Two-mode Rabi model: second level of a sector

A doublet (σz = ±1, σ₊ = σ₋† = |↑⟩⟨↓|) couples to untruncated oscillators a and b. In units of a's quantum,
H = a†a + 2b†b + σz + 0.2(ab + a†b†)(σ₊ + σ₋).
Enclose the second-lowest eigenvalue E among the states that H connects to |0,0,↓⟩ (no quanta in a, none in b).

Bounds are rounded outwards (lower ones down, upper ones up). Gaps and percentage errors come from the printed numbers.

abσ₊ annihilates |0,0,↓⟩, and a†b†σ₊ and a†b†σ₋ alternately generate |0,0,↓⟩, |1,1,↑⟩, |2,2,↓⟩, |3,3,↑⟩, |4,4,↓⟩, …. In this chain d(n) = ⟨n|H|n⟩ and β(n) = ⟨n−1|H|n⟩², counting sites from 0.
|2j,2j,↓⟩: d(2j) = 2j + 2(2j) − 1 = 6j − 1, β(2j) = 0.04(2j)².
|2j+1,2j+1,↑⟩: d(2j+1) = (2j+1) + 2(2j+1) + 1 = 6j + 4, β(2j+1) = 0.04(2j+1)².
Thus d = −1, 4, 5, 10, 11, 16, 17, 22, … and β = 0, 0.04, 0.16, 0.36, 0.64, 1, 1.44, 1.96, ….

For any weight q > 0, a link can lower the energy by at most qψ(n)² + (β/q)ψ(n−1)², by a completed square. So H ≥ diag R, with R(n) = d(n) − q(n) − β(n+1)/q(n+1) and q(0) = 0. For the tail, q(2j) = 0.5(2j) and q(2j+1) = 1.6(2j+1) give
R(2j) = 6j − 1 − 0.5(2j) − 0.025(2j+1) = 4.95j − 1.025,
R(2j+1) = 6j + 4 − 1.6(2j+1) − 0.08(2j+2) = 2.64j + 2.24.
Beyond site 4, R(n) ≥ R(5) = 7.52 ≥ x = 3.859, so there the pivots of H − x, eliminated inwards by p(n) = d(n) − x − β(n+1)/p(n+1), are at least q(n). From q(5) = 8, rounding down:
p(4): 7.141 − 1/8 → 7.016
p(3): 6.141 − 0.64/7.016 → 6.049
p(2): 1.141 − 0.36/6.049 → 1.081
p(1): 0.141 − 0.16/1.081 → −0.008
p(0): −4.859 + 0.04/0.008 → 0.141
With one negative pivot, Sylvester's law of inertia allows at most one level below x, so E ≥ 3.859.

Cutting the chain after site 4 can only raise each level (Ritz). At x = 3.861, rounding up:
p(4): 7.139 → 7.139
p(3): 6.139 − 0.64/7.139 → 6.05
p(2): 1.139 − 0.36/6.05 → 1.08
p(1): 0.139 − 0.16/1.08 → −0.009
p(0): −4.861 + 0.04/0.009 → −0.416
Two are negative, so E < 3.861.

Likewise, with more digits and enough sites to converge, for levels 1 to 3:
level | uncoupled | lower | upper
1 | −1 | −1.0081 | −1.0080
2 | 4 | 3.8601 | 3.8602
3 | 5 | 5.0749 | 5.0750
Levels 2 and 3 stay at least 1.21 apart.

Levels 1 to 3 have the mean spacing D ≈ 3.04. Each row is a separate certificate, whose pivots keep more digits than the worked ones.
last site kept | lower (pivots) | upper (chain cut there) | gap/D | time
1 | 3.84 | 4.01 | 0.056 | 3 ms
2 | 3.8582 | 3.8671 | 0.0029 | 3 ms
3 | 3.85984 | 3.86024 | 1.3e-4 | 3 ms
4 | 3.8601303 | 3.8601323 | 6.6e-7 | 4 ms
5 | 3.860130963 | 3.860131016 | 1.7e-8 | 4 ms

The uncertified eigenvector's largest weights are 88% on |1,1,↑⟩ and 12% on |2,2,↓⟩, with ⟨a†a⟩ ≈ 1.12, ⟨b†b⟩ ≈ 1.12 and ⟨σz⟩ ≈ 0.757. Second-order perturbation theory about site 1 gives 4 + 0.04/5 − 0.16/1 ≈ 3.848, which is too low by 0.40% of D.